A two-dimensional donor in a disc with a magnetic field: Temple and Lehmann bounds

In effective atomic units, H = ½(−i∇ + A)² − 1/r acts in the 2D continuum region r < 3, with ψ = 0 at r = 3. The vector potential A_φ = 0.25r describes a uniform field B = 0.5. States go as e^(imφ). Enclose E, the lowest level with m = −1. Levels are counted within that sector.

Bounds, including intermediate ones, are rounded outwards (lower ones down, upper ones up). Gaps and percentages come from the printed numbers.

If E < ρ ≤ E₂, the second level, then (H − E)(H − ρ) ≥ 0. That gives Temple's E ≥ ⟨H⟩ − variance/(ρ − ⟨H⟩) whenever ⟨H⟩ < ρ. Here ½(m/r + A_φ)² = 0.5/r² − 0.25 + 0.03125r². The terms −0.25 + 0.03125r² are at least −0.25. Removing the wall at r = 3 lowers every level, to the Coulomb level n = 1 + 3/2 = 5/2, so E₂ ≥ −1²/(2·2.5²) − 0.25 = −0.3300. A share 0.29 of the kinetic energy holds −1/r above its level n = 3/2, −(2/9)/0.29. The other 0.71 sees the empty cavity, whose second level exceeds 2.734, so E₂ ≥ 0.71·2.734 − (2/9)/0.29 − 0.25 ≥ 0.9248. The tangent 1/r ≤ (3/8)/r² + 2/3 turns the empty cavity's Bessel order 1 into 1/2. That function's second positive zero exceeds 6.283, so E₂ ≥ 6.283²/18 − 2/3 − 0.25 ≥ 1.276. Rounding down, take ρ = 1.2.

Put r = 3x and write the radial function as r f(x). On 0 < x < 1,
  Hf = [−16x f″ − 48f′ − (96 + 72x − 81x³)f]/(288x).
The measure is x³ dx, and f needs f(1) = 0. The first three basis functions are
  f₁ = 1 − x,  Hf₁ = −(1/6)/x + 1/12 + (1/4)x + (9/32)x² − (9/32)x³
  f₂ = x − x²,  Hf₂ = −(1/6)/x + 1/9 + (1/12)x + (1/4)x² + (9/32)x³ − (9/32)x⁴
  f₃ = x² − x³,  Hf₃ = −4/9 + ½x + (1/12)x² + (1/4)x³ + (9/32)x⁴ − (9/32)x⁵
i, j | ⟨fᵢ, fⱼ⟩ | ⟨fᵢ, Hfⱼ⟩ | ⟨Hfᵢ, Hfⱼ⟩
1, 1 | 1/60 | 23/80640 | 38741/7741440
1, 2 | 1/105 | 61/40320 | 44783/6386688
2, 2 | 1/168 | 629/241920 | 28729/2838528
1, 3 | 1/168 | 3/1792 | 993077/127733760
2, 3 | 1/252 | 871/332640 | 460309/39536640
3, 3 | 1/360 | 1201/443520 | 2617733/184504320

Alone, f₁ has ⟨H⟩ = 23/1344 ≈ 0.017 and variance 0.3000. Subtracting 0.3000/1.183 ≈ 0.254 gives E ≥ −0.237.
The 2×2 secular equation 165888ε² − 316320ε − 30185 = 0 has roots −0.091075 and 1.9980 (rounded up), so E ≤ −0.091075. Lehmann's vector, which maximizes the Temple bound, is near
  f = 3f₁ − 2f₂ = 3 − 5x + 2x²,
  Hf = −(1/6)/x + 1/36 + (7/12)x + (11/32)x² − (45/32)x³ + (9/16)x⁴,
with ⟨H⟩ = −251/2880 ≈ −0.0872 and variance 0.01560. Subtracting 0.01560/1.287 ≈ 0.0121 gives E ≥ −0.0993.
The 3×3 secular equation ε³ − 7.22348ε² + 8.89641ε + 0.899255 ≈ 0 has roots −0.093838, 1.7086 and 5.6088 (rounded up), so E ≤ −0.093838. Lehmann's vector is near
  f = 15f₁ − 16f₂ + 5f₃ = 15 − 31x + 21x² − 5x³,
  Hf = (1/6)/x − 11/4 + (59/12)x + (61/96)x² − (239/32)x³ + (189/32)x⁴ − (45/32)x⁵,
with ⟨H⟩ ≈ −0.0937558 and variance 2.672e-4. Subtracting 2.672e-4/1.294 ≈ 0.0002065 gives E ≥ −0.093963.

More polynomials close the gap, which is given relative to Δ = E₂ − E ≈ 1.77:
functions | Ritz upper | Temple with Ritz's vector | Lehmann lower | gap/Δ | seconds
1 | 0.02 | −0.24 | −0.24 | 0.15 | 0.001
2 | −0.0910 | −0.1106 | −0.0989 | 0.0045 | 0.002
3 | −0.09383 | −0.09401 | −0.09396 | 7.3e-5 | 0.003
4 | −0.093853 | −0.093886 | −0.093870 | 9.6e-6 | 0.004
6 | −0.093854833 | −0.093854978 | −0.093854905 | 4.1e-8 | 0.007

The lower bound that each floor gives, with three functions (the last is min Hψ/ψ for a polynomial with one node):
floor | ρ | Lehmann
free atom | −0.33 | no bound
shared kinetic energy | 0.9248 | −0.093996
inverse-square tangent | 1.276 | −0.093941
local energy | 1.67 | −0.093864
At ρ = 1.2, raising the lower bound from −0.09396 to −0.093854905 closes 81% of the 3-function gap.

Local-energy bounds on the same level as the outer wall moves:
outer wall's r | lower | upper
2.1 | 0.4292 | 0.4293
2.7 | 0.0099 | 0.0100
3 | −0.0939 | −0.0938
3.9 | −0.2339 | −0.2338
The level crosses zero between r = 2.7 and 3.